Band bottom of a rectangular array of quantum dots with plane group p2gg

A particle in the infinite continuum has H = −∇²/(4π²) + V. The cell is spanned by perpendicular vectors of lengths 1 and 1.25. With centres in fractional coordinates, V = −0.6 in discs of radius 0.22 centred at (0.05, 0.7), (0.45, 0.2), (0.55, 0.8) and (0.95, 0.3); and V = 0 elsewhere. Bound its least energy E₀.

Bounds are rounded outwards (lower ones down, upper ones up), and each term in a sum's upper bound is rounded up. Percentage widths come from the printed numbers.

The discs fill f = 4×π×0.22²/1.25 ≈ 0.48657 of the cell. So ⟨V⟩ ≈ −0.291942, its variance is σ² ≈ 0.089935, and −0.6 ≤ E₀ ≤ −0.2919. Wave vectors are listed in the reciprocal basis, so exp(2πi G·r) is periodic for integers G = (h, j), and |G|² = h² + 0.64j². The ground state is periodic, and every wave but the constant has kinetic energy t = |G|² ≥ 0.64. Temple's bound is ⟨V⟩ − σ²/(0.64 − 0.6 − ⟨V⟩) ≥ −0.563. Capping all those t at 0.64 lowers H to 0.64 + V minus 0.64 times the projector on the constant. So E is a lower bound if 0.64 + V − E is positive, with harmonic mean at least 0.64. At E = −0.4128 that mean is 1/(0.48657/0.4528 + 0.51343/1.0528) ≈ 0.64010.

The Fourier coefficients are V(G) = V f F S, where F = 2J₁(x)/x at x = 2π|G| × radius, and S is the mean of exp(−2πi G·r) over the centres. Let w sum |V(G)|² over a set of equivalent G, so that by Parseval the w total σ². Among the first shells, it vanishes for (0, 1), (1, 0) and (0, 3). Off the constant, H ≥ t − 0.6, so by the Schur complement any E below 0.04 with Σ w/(t − 0.6 − E) ≤ ⟨V⟩ − E is a lower bound. Try E = −0.3232, with F and w calculated from unrounded values:

G | count | t | x | F | S | w | w/(t − 0.2768) ≤
(1, 1) | 4 | 1.64 | 1.77 | 0.656 | −0.294 | 0.01268 | 0.00931
(0, 2) | 2 | 2.56 | 2.21 | 0.501 | −0.809 | 0.02803 | 0.01228
(1, 2) | 4 | 3.56 | 2.61 | 0.359 | −0.182 | 0.00145 | 0.00045
(2, 0) | 2 | 4 | 2.76 | 0.305 | 0.809 | 0.01036 | 0.00279
(2, 1) | 4 | 4.64 | 2.98 | 0.233 | 0.559 | 0.005800 | 0.00133

The remaining 0.031615, or 35% of σ², has t ≥ 6.56 and adds at most 0.00504. The total, 0.03120, is under ⟨V⟩ − E ≥ 0.03125, so E₀ ≥ −0.3232, which beats −0.4128.

In real space, cut out a disc of radius 0.254 around each dot, with a free (Neumann) wall, which can only lower the energy. These don't overlap, and H ≥ 0 between them. At E = −0.455 the radial solution J₀(qr) has q ≈ 2.39257, no node, and u′/u ≈ −0.6525 at r = 0.22. The outer solution, with decay rate 4.2382 and no slope at the wall, has the lower value −0.6531 there. Joined, they make a positive u with Hu ≥ Eu, so E₀ ≥ −0.455, which is no better than −0.3232.

Now keep all waves below t = Λ, and write [g] for a function's matrix in them. Schur's bound subtracts ([V²] − [V]²)/(Λ − 0.6 − E) from [V]. Capping the kinetic energy at Λ replaces [V] by [1/(Λ + V − E)]⁻¹ − Λ + E, since a positive g is at least [1/g]⁻¹. Either way, E is a lower bound if t plus that matrix has no eigenvalue below E.

waves | Λ | Ritz (upper) | Schur | capped | width/(⟨V⟩ − E₀) | time
1 | 0.640 | −0.29 | −0.47 | −0.42 | 547% | 2 ms
9 | 2.56 | −0.299 | −0.334 | −0.330 | 131% | 3 ms
23 | 6.56 | −0.3142 | −0.3196 | −0.3193 | 21% | 3 ms
71 | 18.6 | −0.3153 | −0.3165 | −0.3164 | 4.6% | 8 ms
199 | 51.6 | −0.31564 | −0.31586 | −0.31586 | 0.93% | 39 ms
603 | 153 | −0.315694 | −0.315738 | −0.315738 | 0.19% | 0.6 s

So −0.315738 ≤ E₀ ≤ −0.315694. The table's percentages take ⟨V⟩ − E₀ as 0.023752. From 71 waves on, the width falls about as Λ^−1.5. The Ritz state has kinetic energy 0.023, and 56% of its weight in the discs, which fill 49%.

Second-order perturbation theory has Σw/t ≈ 0.00773 + 0.01095 + 0.00041 + 0.00259 + 0.00125, plus at most 0.00482. Its energy, in [−0.3197, −0.3148], isn't placed on either side of E₀ by these bounds.

At other strengths:

V scaled by | ⟨V⟩ | capped, one wave | E₀ from 199 waves
−1 | 0.2919 | 0.1755 | [0.26749, 0.26770]
0.25 | −0.0730 | −0.0818 | [−0.07451, −0.07448]
1 | −0.2919 | −0.4128 | [−0.31586, −0.31564]
4 | −1.1678 | −2.1137 | [−1.5079, −1.5049]